Grand potential of free fermions on the cubic lattice with axial second neighbours at T = 1/2

The infinite cubic lattice with axial second neighbours has a site at each integer (r₁,r₂,r₃). Bonds join sites that differ by (1,0,0), (0,1,0), (0,0,1) or (2,0,0). Spinless fermions hop with the one-particle matrix h, whose elements are −1 on every bond, with site energies −1 measured from the chemical potential. With Boltzmann's constant 1, bound W = −1/2 − T ln 2 − Ω, where Ω is the grand potential per site.

Bounds are rounded outwards (lower ones down, upper ones up), and the gaps between them come from the printed numbers.

Over h's eigenvalues ε, Ω = ⟨ε⟩/2 − T⟨ln 2cosh(ε/2T)⟩. So W is the mean of g(x) = (1/2) ln cosh(√x) over the spectrum of x = h². As a sum of T ln(1 + x/ν²) over Matsubara frequencies ν, g has derivatives of alternating sign. The largest absolute row sum of h is 9, so x ≤ 81.

Summing the squares in a row of hᵏ gives the diagonal of h²ᵏ.
h²: 9×1² = 9; h⁴: 9² + 2×4² + 2×3² + 26×2² + 6×1² = 241; h⁶: 31² + 2×30² + 2×27² + 4×24² + 8×12² + 2×10² + 8×9² + 30×6² + 38×3² + 6×1² = 9951.

For k = 0, 1, …, the moments mₖ = ⟨xᵏ⟩ begin 1, 9, 241, 9951, 509377, 29270209, 1801092151, 115886865719. The means of (81 − x)xᵏ begin 72, 488, 9570, 296654, 11989328, 569794778.

A Gauss, Radau or Lobatto rule replaces the spectrum by a few weighted nodes with the same moments up to order K, fixing none, one or both ends of x's range as nodes. The others are the roots of a polynomial that is orthogonal under the weight which vanishes at those ends. The rule integrates a Hermite interpolant of g, whose remainder has one sign, so rules with a node at 0 give lower bounds and the others upper bounds.
K = 1: Lobatto gives (8/9) g(0) + (1/9) g(81), so W ≥ 0.461.
   Gauss gives g(9), so W ≤ 1.155.
K = 2: Radau gives (160/241) g(0) + (81/241) g(241/9), so W ≥ 0.753.
   Radau gives (162/167) g(61/9) + (5/167) g(81) ≈ 0.9292 + 0.1244, so W ≤ 1.054.
K = 3: Lobatto gives 0.5817 g(0) + 0.405354 g(4785/244) + 0.012972 g(81) ≈ 0 + 0.75708 + 0.05388, so W ≥ 0.810.
   Gauss, from the roots of 80x² − 3891x + 15739, gives 0.8855 g(4.453) + 0.1145 g(44.18) ≈ 0.634 + 0.341, so W ≤ 0.975.
K = 4: Radau, from the roots of 15739x² − 1093101x + 11868728, gives 0.4907 g(0) + 0.4590 g(13.47) + 0.05033 g(55.98) ≈ 0 + 0.683 + 0.171, so W ≥ 0.854.
   Radau, from the roots of 112724x² − 4172232x + 13295563, gives 0.8283 g(3.522) + 0.16465 g(33.491) + 0.007018 g(81) ≈ 0.4998 + 0.4194 + 0.0291, so W ≤ 0.949.

Gaps are relative to the last row's midpoint, W ≈ 0.900, and some odd K are skipped.
K | W ≥ | W ≤ | gap/W
5 | 0.869 | 0.927 | 6.4%
6 | 0.882 | 0.918 | 4.0%
7 | 0.888 | 0.911 | 2.6%
8 | 0.892 | 0.907 | 1.7%
10 | 0.8966 | 0.9026 | 0.67%
12 | 0.8983 | 0.9009 | 0.29%
14 | 0.8990 | 0.9002 | 0.13%
These rules and 14 exact moments took 0.1 s. The high-temperature series begins 9/4 − 241/24 + 3317/30 − 8659409/5040 ≈ −1615, with growing terms. Over a range of T, K = 8 gives:
T | W ≥ | W ≤
2 | 0.463277 | 0.463281
1 | 0.69843 | 0.69925
1/2 | 0.892 | 0.907
1/4 | 1.007 | 1.056
1/8 | 1.065 | 1.141

Now reverse the hopping's sign on the (2,0,0) bonds.
h²: 9×1² = 9; h⁴: 9² + 26×2² + 8×1² = 193; h⁶: 4×24² + 2×21² + 19² + 2×18² + 28×6² + 46×3² + 2×2² + 6×1² = 5631.
The moments become 1, 9, 193, 5631, 191745, 7149889, …, first differing at m₂. With the same K for both models, it takes K = 6 to prove that this lowers Ω, by W ≥ 0.928 against the old bound, W ≤ 0.918.